Consistent marginals for a spin-½ chain with XIX, YXY and Z terms

Each site n ∈ ℤ has a spin ½, with Pauli matrices Xₙ, Yₙ, Zₙ, and

H = Σₙ [XₙXₙ₊₂ − 2 (YₙXₙ₊₁Yₙ₊₂ + Zₙ)].

Bound the ground-state energy per site, e, by requiring a cluster's density matrix to look translation invariant.

Gaps and percentages come from the printed, rounded numbers, unless stated otherwise.

On sites 1, 2, 3, sharing each term equally among its copies gives

K = X₁X₃ − 2 Y₁X₂Y₃ − (2/3) (Z₁ + Z₂ + Z₃),

whose translates add up to H. The lowest of the 8 levels of K is −3.4348. The lowest is a root of 9λ⁴ − 130λ² + 281. So e ≥ −3.435 (bounds are verified and rounded outwards). Averaged over translations, the true state has the same reduced density matrix (marginal) on sites 1, 2 and on 2, 3, and minimizing ⟨K⟩ under that condition raises the bound to −3.146. To see what matters, each row below requires one more operator to have the same mean on all its copies in the cluster. Each was picked for its gain and simplicity, from up to 13 tried at that step.

operator | copies' means in the previous optimal density matrix | e ≥ | part of the full gain so far | lost if only this row is dropped (from unrounded values)
Xₙ | 0.00, 0.87, 0.00 | −3.282 | 53% | 26%
Zₙ | 0.26, 0.40, 0.26 | −3.260 | 61% | 30%
ZₙXₙ₊₁ | 0.22, 0.01 | −3.258 | 61% | 39%
XₙZₙ₊₁ | −0.20, 0.21 | −3.146 | 100% | 39%

The multipliers of these conditions add terms that cancel between translates. Rounded, they give the certificate

K′ = X₁X₃ − 2 Y₁X₂Y₃ − Z₁ − Z₃ − 0.08 X₁ + 0.16 X₂ − 0.08 X₃ + 0.34 Z₁X₂ − 0.34 Z₂X₃ − 0.34 X₁Z₂ + 0.34 X₂Z₃.

The lowest of the 8 levels of K′ is −3.1628. So e ≥ −3.163. The last row's −3.146 uses the multipliers before rounding, in a separate certificate.

Matrix-product states of bond dimension χ give e ≤ −2.223 (χ = 2), −2.528 (χ = 4), −2.544 (χ = 8) and −2.549 (χ = 16 to 32). The best product state found has −2.000, so the correlation energy is about 0.549. The table's three lower bounds impose no condition, equal means for the terms of H, and equal marginals. The gap from the third to −2.549 is given relative to the correlation energy.

cluster | states | no condition | terms of H | marginals | gap | time
1, 2, 3 | 8 | −3.435 | −3.434 | −3.146 | 109% | 0.3 s
1…4 | 16 | −3.293 | −3.279 | −3.026 | 87% | 0.01 s
1…5 | 32 | −2.932 | −2.813 | −2.657 | 20% | 0.02 s
1…6 | 64 | −2.795 | −2.714 | −2.642 | 17% | 0.1 s
1…7 | 128 | −2.774 | −2.677 | −2.636 | 16% | 3 s

Hence −2.636 ≤ e ≤ −2.549. The lower bound comes from the marginals on sites 1…7, by a separate certificate that is not printed. On sites 1…7, operators outside H close 32% of the gap left at −2.677.

uncertified mean | optimum on 3 spins | on 7 | trial state
XₙXₙ₊₂ | −0.720 | −0.381 | −0.293
YₙXₙ₊₁Yₙ₊₂ | 0.859 | 0.621 | 0.517
Zₙ | 0.354 | 0.506 | 0.611
Xₙ | 0.043 | 0.046 | 0.043
ZₙXₙ₊₁ | 0.074 | 0.054 | 0.044
XₙZₙ₊₁ | 0.074 | 0.054 | 0.044

The optimum has entropy 1.08 bits on sites 1, 2, 3 but 1.71 on 1, 2, a drop that no translation-invariant state can have. On 1…7 the drop is 0.72 bits.

With coefficient g on O = Zₙ, equal marginals within sites 1…6 and freshly optimized trial states with χ ≤ 16 give:

g | e ≥ | e ≤ | product state | gap | ⟨O⟩ at the optimum | in the trial state
−0.5 | −2.257 | −2.146 | −1.531 | 18% | 0.083 | 0.085
−1 | −2.321 | −2.211 | −1.627 | 19% | 0.176 | 0.178
−2 | −2.642 | −2.549 | −2.000 | 17% | 0.517 | 0.614
−3 | −3.352 | −3.327 | −3.000 | 7.6% | 0.842 | 0.873
−4 | −4.2452 | −4.2376 | −4.0000 | 3.2% | 0.928 | 0.936